The magnetization curve of the spin-(½, 1) Heisenberg chain with single-ion anisotropy

Each cell n ∈ ℤ has spins aₙ and bₙ of lengths ½ and 1 (ħ = 1), and

H = H₀ − h Sᶻ_total, with H₀ = Σₙ [aₙ·bₙ + bₙ·aₙ₊₁ − 0.25 (bᶻₙ)²].

Bound M, the ground state's Sᶻ per cell, for h ≥ 0.

Bounds on energies, M and h are rounded outwards (lower ones down, upper ones up). Widths come from the printed bounds.

Let e(h) be the ground-state energy per cell. At h = 1.5, the translates of

K = 0.4 a₁·b₁ + 0.6 a₂·b₂ + 0.6 b₁·a₂ + 0.4 b₂·a₃ − 0.125 (bᶻ₁)² − 0.125 (bᶻ₂)² − 0.4 aᶻ₁ − 0.7 aᶻ₂ − 0.4 aᶻ₃ − 0.75 bᶻ₁ − 0.75 bᶻ₂

add up to H. The lowest sectors of K begin at −2.4261 for total Sᶻ = ½ (18 states), −2.416 for 3/2 (12), −2.326 for 5/2 (5) and −1.5 for 7/2 (1). So e(1.5) ≥ −2.427.

Below, L ≤ e comes in the same way from clusters of up to nine spins, with optimized weights. These are separate certificates, which are not printed, and L(1.5) = −2.4166 improves on the bound from K. A matrix-product state with ⟨H₀⟩ ≤ ε and magnetization m (both rounded safely) gives e ≤ U = ε − hm, rounded up. Reversing all spins shows that M ≥ 0 for h > 0. A ground state at h is a trial state at h′, so (h′ − h)M ≤ U(h) − L(h′), and the best h′ on each side gives the last column. A cluster certificate proves M = 1.5 for h > 2.922.

h | ε | m | U | L | proved M
0 | −1.6651 | 0.5 | −1.6651 | −1.6679 | within ±0.51
0.25 | −1.66517 | 0.5 | −1.79017 | −1.79097 | 0.489 to 0.501
0.5 | −1.66517 | 0.5 | −1.91517 | −1.91581 | 0.4968 to 0.5011
0.75 | −1.66517 | 0.5 | −2.04017 | −2.04084 | 0.4984 to 0.5017
1 | −1.66517 | 0.5 | −2.16517 | −2.16583 | 0.4989 to 0.5029
1.25 | −1.66517 | 0.5 | −2.29017 | −2.29099 | 0.4992 to 0.5058
1.5 | −1.6651 | 0.5 | −2.4151 | −2.4166 | 0.499 to 0.516
1.75 | −1.6651 | 0.5 | −2.5401 | −2.544 | 0.49 to 0.68
2 | −1.2177 | 0.7398 | −2.6973 | −2.708 | 0.61 to 0.87
2.25 | −0.9224 | 0.879 | −2.9001 | −2.913 | 0.76 to 0.99
2.5 | −0.5987 | 1.0152 | −3.1367 | −3.1462 | 0.89 to 1.12
2.75 | −0.1419 | 1.1886 | −3.4105 | −3.4163 | 1.05 to 1.36
3 | 0.75 | 1.5 | −3.75 | −3.75 | 1.5

The trial energy −1.66517 − 0.5h exceeds L(0.25) by at most 0.0008 and L(1.5) by at most 0.00143, so 0.5 − 0.0008/(h − 0.25) ≤ M ≤ 0.5 + 0.00143/(1.5 − h) in between. For 0.4375 ≤ h ≤ 1.3125, this keeps M within 0.495 to 0.508, where 1/2 is 1/3 of saturation. The trial state at h = 0.25 has, averaged over n, ⟨aᶻₙ⟩ = −0.321, ⟨bᶻₙ⟩ = 0.821, ⟨aₙ·bₙ⟩ = −0.726, ⟨bₙ·aₙ₊₁⟩ = −0.726 and ⟨(bᶻₙ)²⟩ = 0.856.

At h = 1, the rows 0.25 and 1.5 give (−1.79097 + 2.16517)/0.75 ≤ M ≤ (−2.16517 + 2.4166)/0.5. That interval depends on the cluster (a run of sites in the order a₁, b₁, a₂, …) as follows. The row a₁…a₃ beats the −2.427 of K on the same cluster, because K has simple weights in place of the optimal ones.

best of up to three clusters of each length, by the sum of both L | L(0.25) | L(1.5) | M(1) | width, as a part of saturation | time
b₁a₂b₂ | −1.87501 | −2.655 | 0.38 to 0.98 | 40% | 0.04 s
a₁…b₂ | −1.826 | −2.452 | 0.45 to 0.58 | 8.7% | 0.08 s
a₁…a₃ | −1.805 | −2.4238 | 0.480 to 0.518 | 2.5% | 0.08 s
a₁…b₃ | −1.7964 | −2.4226 | 0.491 to 0.515 | 1.6% | 0.3 s
a₁…a₄ | −1.7934 | −2.4181 | 0.495 to 0.506 | 0.73% | 0.4 s
a₁…b₄ | −1.792 | −2.4178 | 0.4975 to 0.5053 | 0.52% | 3 s
first table (up to 9 spins) | −1.79097 | −2.4166 | 0.4989 to 0.5029 | 0.27% | 3 s

The rounded table can't prove an exactly flat plateau, but it limits how wide one can be. A state of magnetization M has ⟨H₀⟩ ≥ L + hM for every row of the first table. To be a ground state it must lie at or below every trial energy, which is possible only between the fields listed here for chosen values of M.

M | ⟨H₀⟩ ≥ | lowest h | highest h
0 | −1.6679 | 0 | (−1.66517 + 1.6679)/0.5 ≤ 0.01
1/2 | −1.66581 | 0 | (−1.2177 + 1.66581)/(0.7398 − 0.5) ≤ 1.87
1 | −0.6462 | (−0.6462 + 0.9224)/(1 − 0.879) ≥ 2.28 | (−0.1419 + 0.6462)/(1.1886 − 1) ≤ 2.68